Inner projections for two electrons in a three-dimensional trap, with truncated Coulomb repulsion

Two electrons in ℝ³ have H = ½(p₁² + p₂² + r₁² + r₂²) + V in oscillator units, with V = 8/(1 + r) at distance r. E is the lowest level with relative angular momentum 1 (a triplet) and an unexcited centre of mass.

Bounds are rounded outwards (lower ones down, upper ones up). Gaps come from the printed numbers.

Write the state as f(r) times the free r exp(−r²/4). On f, H = 4 + K + V, and means ⟨…⟩ have the weight r⁴ exp(−r²/2). Here Krᵏ = k rᵏ − k(k + 3) rᵏ⁻², so Kr² = −10 + 2r² and Kr³ = −18r + 3r³. Its levels are 0, 2, 4, 6, … ⟨Krᵏ⟩ = 0 and ⟨r⟩ = μ = (8/3)√(2/π) ≈ 2.127692 give ⟨r²⟩ = 5, ⟨r³⟩ = 6μ, ⟨r⁴⟩ = 35, ⟨r⁵⟩ = 48μ, ⟨r⁶⟩ = 315 and ⟨r⁷⟩ = 480μ.

Schwarz's inequality gives V ≥ |g⟩⟨g|/⟨g²/V⟩ for any g. Choosing g = (K − ε)f makes this weaker repulsion solvable: it lifts as many of K's levels above ε as the quadratic form G = ⟨fg⟩ + ⟨g²/V⟩ has negative directions. Try f = 1, with Kf = 0 and 1/V = (1 + r)/8:
⟨(1 + r)f²⟩ = ⟨1 + r⟩ = 1 + μ.
So G ≈ 0.39096ε² − ε, negative from 0 to 2.558. K's next level is 2, so this proves only E − 4 ≥ 2.

At ε = 2.526, two levels must be lifted:
f = 1 − 0.143r² − 0.0095r³
g = −1.096 + 0.171r + 0.075218r² − 0.004503r³
⟨fg⟩ ≈ −0.2362
⟨g²/V⟩ ≈ 0.08563;
f = 1 + 0.235r² − 0.0142r³
g = −4.876 + 0.2556r − 0.12361r² − 0.0067308r³
⟨fg⟩ ≈ ⟨−4.876 + 0.2556r − 1.26947r² + 0.122574r³ − 0.0326779r⁴ + 0.000173524r⁵ + 0.0000955774r⁶⟩ ≈ −10.2106
⟨g²/V⟩ ≈ ⟨2.97192 + 2.66035r − 0.152729r² + 0.159153r³ + 0.001786r⁴ + 0.00168783r⁵ + 0.000213662r⁶ + 5.66296×10⁻⁶r⁷⟩ ≈ 10.2084.
G ≈ [[−0.15057, −0.000124], [−0.000124, −0.0022]] is negative definite, so E − 4 ≥ 2.526. Bazley's projection on 1, 2, 4, 8 and 16 of K's eigenfunctions gives 2.000, 2.5258, 2.52651, 2.526795 and 2.5268507.

Building f from the first n of 1, r², r³, …, with Rayleigh–Ritz in the same, encloses E − 4. Gaps are relative to V's shift of this level, about 2.53.
n | lower | upper | gap | time
2 | 2.5258 | 2.5281 | 0.091% | 8 ms
3 | 2.52650 | 2.52707 | 0.023% | 10 ms
4 | 2.52677 | 2.52690 | 0.0051% | 10 ms
6 | 2.5268550 | 2.5268610 | 0.00024% | 20 ms
8 | 2.52685968 | 2.52686006 | 1.5×10⁻⁵% | 30 ms
12 | 2.5268600124 | 2.5268600146 | 8.7×10⁻⁸% | 70 ms
So 6.5268600124 ≤ E ≤ 6.5268600146.